Weighted cluster bounds for the t–J model on the zigzag ladder at n = 7/8

Spin-½ electrons move on an infinite one-dimensional lattice, and the operators c are projected so that no site is doubly occupied. The bonds are of two types:
  α (first neighbours): j–(j+1), with t = −1, J = 1
  β (second neighbours): j–(j+2), with t = −0.3, J = 0.09
Each site has four bonds.

  H = Σ_bonds [−t T_ij + J(S_i·S_j − (1/4) n_i n_j)],

with T_ij = Σ_σ (c†_iσ c_jσ + h.c.), n_i = n_i↑ + n_i↓ and S_i the spin at i. There are n = 7/8 electrons per site, and e is the ground-state energy per site. How well do clusters of 2 to 10 sites bound e from below?

Bounds are rounded outwards (lower ones down, upper ones up), and a tiny safety margin can shift even round values. Unless stated otherwise, gaps and percentages come from the printed numbers.

Single bonds. Sharing each site's terms equally among its bonds writes H − μ Σ n_i, with μ = 0.8, as a sum of two-site operators h.
  α, 1 per cell: h = T_12 + S_1·S_2 − 0.25 n_1 n_2 − 0.2(n_1 + n_2). With N = 0 to 2 electrons the lowest levels are 0, −1.2 and −1.4.
  β, 1 per cell: h = 0.3 T_12 + 0.09 S_1·S_2 − 0.0225 n_1 n_2 − 0.2(n_1 + n_2). The levels are 0, −0.5 and −0.49.
A cell has ⟨Σ n_i⟩ = 0.875, so e ≥ −1.4 − 0.5 + 0.8 × 0.875 = −1.2000.

Upper bounds come from trial states. Uncorrelated sites, filled at random, have energy about −0.20863. A Fermi sea with one fixed spin direction on each site (a net spin of 0.14 per site) gives e ≤ −0.48244. Matrix-product states of bond dimension 16, 40 and 100 give e ≤ −0.75057, −0.75145 and −0.75161. A gap is the distance from a lower bound to −0.75161, relative to the energy −0.20863 + 0.75161 = 0.54298 gained over the uncorrelated sites.

Anderson's clusters. Averaging a ground state over the lattice's symmetries keeps its energy and gives equivalent terms equal means. So if a cluster operator h has the same total coefficient, for each type of term, as one cell of H − μ Σ n_i, then e − 0.875μ = ⟨h⟩, which is at least the lowest level λ of h over all sectors of particle number and Sᶻ. Each bound has its own best μ, and a cluster's means refer to a mixture of the lowest states of h with the right density. The table gives the lower bound on e when each total is shared equally, and when the shares are optimized.
row | sites | shape | bonds | largest sector | equal weights | optimized | gap | seconds
(a) | 0 1 2 | triangle | 2α 1β | 6 | −0.79607 | −0.79376 | 7.8% | <0.1
(b) | 0 1 2 3 | two triangles | 3α 2β | 12 | −0.82009 | −0.78388 | 5.9% | <0.1
(c) | 0 1 2 3 4 | three triangles | 4α 3β | 30 | −0.79924 | −0.77305 | 3.9% | 0.1
(d) | 0 1 2 3 4 5 | four triangles | 5α 4β | 90 | −0.79370 | −0.76684 | 2.8% | 0.2
(e) | 0 1 2 3 4 5 6 | five triangles | 6α 5β | 210 | −0.79289 | −0.76530 | 2.5% | 0.4
(f) | 0 1 2 3 4 5 6 7 | six triangles | 7α 6β | 560 | −0.78190 | −0.76120 | 1.8% | 0.8
(g) | 0 1 2 3 4 5 6 7 8 | seven triangles | 8α 7β | 1680 | −0.78327 | −0.76032 | 1.6% | 2
(h) | 0 1 2 3 4 5 6 7 8 9 | eight triangles | 9α 8β | 4200 | −0.77536 | −0.75784 | 1.1% | 7
With equal weights (b), (c) and (g) each lose to some smaller cluster. Optimized, (c) with 5 sites beats every equal-weight row.

Number the sites as listed, from 1. Row (a) has bonds α 12 23, β 13. Its optimized weights, at μ = 0.35, round to
  h = (T_12 + T_23)/2 + 0.3 T_13 + (S_1·S_2 + S_2·S_3)/2 + 0.09 S_1·S_3 − 0.25(n_1 n_2 + n_2 n_3)/2 − 0.0225 n_1 n_3 − 0.1(n_1 + n_3)/2 − 0.25 n_2.
With 0, 1, 2, … electrons the lowest levels are about 0.00, −0.75, −1.100, −1.100. The proved minimum gives e ≥ −1.10001 + 0.35 × 0.875 = −0.79376.

Row (c) has bonds α 12 23 34 45, β 13 24 35. Its optimized weights, at μ = 0.41, round to
  h = 0.47(T_12 + T_45)/2 + 0.53(T_23 + T_34)/2 + 0.23(T_13 + T_35)/2 + 0.07 T_24 + 0.37(S_1·S_2 + S_4·S_5)/2 + 0.63(S_2·S_3 + S_3·S_4)/2 + 0.12(S_1·S_3 + S_3·S_5)/2 − 0.03 S_2·S_4 − 0.14(n_1 n_2 + n_4 n_5)/2 − 0.11(n_2 n_3 + n_3 n_4)/2 + 0.04(n_1 n_3 + n_3 n_5)/2 − 0.0625 n_2 n_4 − 0.16(n_1 + n_5)/2 − 0.18(n_2 + n_4)/2 − 0.07 n_3.
The levels are about 0.00, −0.43, −0.82, −1.086, −1.132, −1.131. The proved minimum gives e ≥ −1.13218 + 0.41 × 0.875 = −0.77343. A separate certificate, not shown, has less rounded coefficients, and its own minimum over all particle numbers gives −0.77305.

Row (d) has bonds α 12 23 34 45 56, β 13 24 35 46. Its optimized weights, at μ = 0.36, round to
  h = 0.37(T_12 + T_56)/2 + 0.4(T_23 + T_45)/2 + 0.23 T_34 + 0.13(T_13 + T_46)/2 + 0.17(T_24 + T_35)/2 + 0.21(S_1·S_2 + S_5·S_6)/2 + 0.5(S_2·S_3 + S_4·S_5)/2 + 0.29 S_3·S_4 + 0.09(S_1·S_3 + S_4·S_6)/2 − 0.14(n_1 n_2 + n_5 n_6)/2 − 0.1(n_2 n_3 + n_4 n_5)/2 − 0.01 n_3 n_4 + 0.0075(n_1 n_3 + n_4 n_6)/2 − 0.03(n_2 n_4 + n_3 n_5)/2 − 0.09(n_1 + n_6)/2 − 0.15(n_2 + n_5)/2 − 0.12(n_3 + n_4)/2.
The levels are about 0.00, −0.34, −0.66, −0.95, −1.080, −1.082, −1.081. The proved minimum gives e ≥ −1.08249 + 0.36 × 0.875 = −0.76749. A separate certificate with less rounded coefficients gives −0.76684.

Row (e) has bonds α 12 23 34 45 56 67, β 13 24 35 46 57. In its certificate, at μ = 0.43, h is the sum over rows of the coefficient times the average of the operators.
operators | equal share | mean at equal shares (uncertified) | optimized coefficient, rounded
T_ij on α bonds, total 1:
  T_12, T_67 | 1/3 | −0.11 | 0.34
  T_23, T_56 | 1/3 | −0.28 | 0.18
  T_34, T_45 | 1/3 | −0.42 | 0.48
T_ij on β bonds, total 0.3:
  T_13, T_57 | 2/5 | 0.13 | 0.11
  T_24, T_46 | 2/5 | −0.07 | 0.13
  T_35 | 1/5 | 0.31 | 0.06
S_i·S_j on α bonds, total 1:
  S_1·S_2, S_6·S_7 | 1/3 | −0.60 | 0.15
  S_2·S_3, S_5·S_6 | 1/3 | −0.19 | 0.36
  S_3·S_4, S_4·S_5 | 1/3 | −0.29 | 0.49
n_i n_j on α bonds, total −0.25:
  n_1 n_2, n_6 n_7 | 1/3 | 0.87 | −0.09
  n_2 n_3, n_5 n_6 | 1/3 | 0.71 | −0.05
  n_3 n_4, n_4 n_5 | 1/3 | 0.58 | −0.11
S_i·S_j on β bonds, total 0.09:
  S_1·S_3, S_5·S_7 | 2/5 | 0.04 | 0.04
  S_2·S_4, S_4·S_6 | 2/5 | 0.05 | 0.03
  S_3·S_5 | 1/5 | −0.11 | 0.02
n_i n_j on β bonds, total −0.0225:
  n_1 n_3, n_5 n_7 | 2/5 | 0.78 | −0.01
  n_2 n_4, n_4 n_6 | 2/5 | 0.66 | −0.04
  n_3 n_5 | 1/5 | 0.62 | 0.0275
n_i, total −0.43:
  n_1, n_7 | 2/7 | 0.97 | −0.15
  n_2, n_6 | 2/7 | 0.90 | −0.1
  n_3, n_5 | 2/7 | 0.81 | −0.09
  n_4 | 1/7 | 0.76 | −0.09
The levels are about 0.00, −0.39, −0.66, −0.90, −1.125, −1.133, −1.142, −1.142. The proved minimum gives e ≥ −1.14225 + 0.43 × 0.875 = −0.76600. A separate certificate with less rounded coefficients gives −0.76530. Equal weights let ⟨S_2·S_3⟩ exceed ⟨S_1·S_2⟩ by 0.41, and the optimum brings both to about −0.35.

Reweighting (e) gains 0.02759, or 67% of its gap at equal weights. By the unrounded bounds of separate runs, reweighting only S_i·S_j gives 88% of that gain, only T_ij gives 58%, only n_i n_j gives 29% and only n_i gives 29%. Reweighting all but S_i·S_j gives 65%, all but T_ij gives over 99%, all but n_i n_j gives over 99% and all but n_i gives over 99%.

The gap 0.01369 of (e) splits among the terms of H by the difference of their uncertified means:
term | coefficient per site | mean in the bound | in the best trial state | part of the gap
T_ij on α bonds | 1 | −0.24955 | −0.24180 | 0.00775
T_ij on β bonds | 0.3 | 0.10029 | 0.07524 | −0.00752
S_i·S_j on α bonds | 1 | −0.34743 | −0.33334 | 0.01409
n_i n_j on α bonds | −0.25 | 0.75000 | 0.75040 | −0.00010
S_i·S_j on β bonds | 0.09 | 0.06632 | 0.06077 | −0.00050
n_i n_j on β bonds | −0.0225 | 0.75000 | 0.75198 | −0.00004
These approximate parts add up to 0.01368.

Result: −0.75784 ≤ e ≤ −0.75161, a gap of 1.1%. The lower bound comes from row (h), by a separate certificate that is not shown. The best mean-field energy found, −0.48244, is too high by 0.26917 to 0.27540.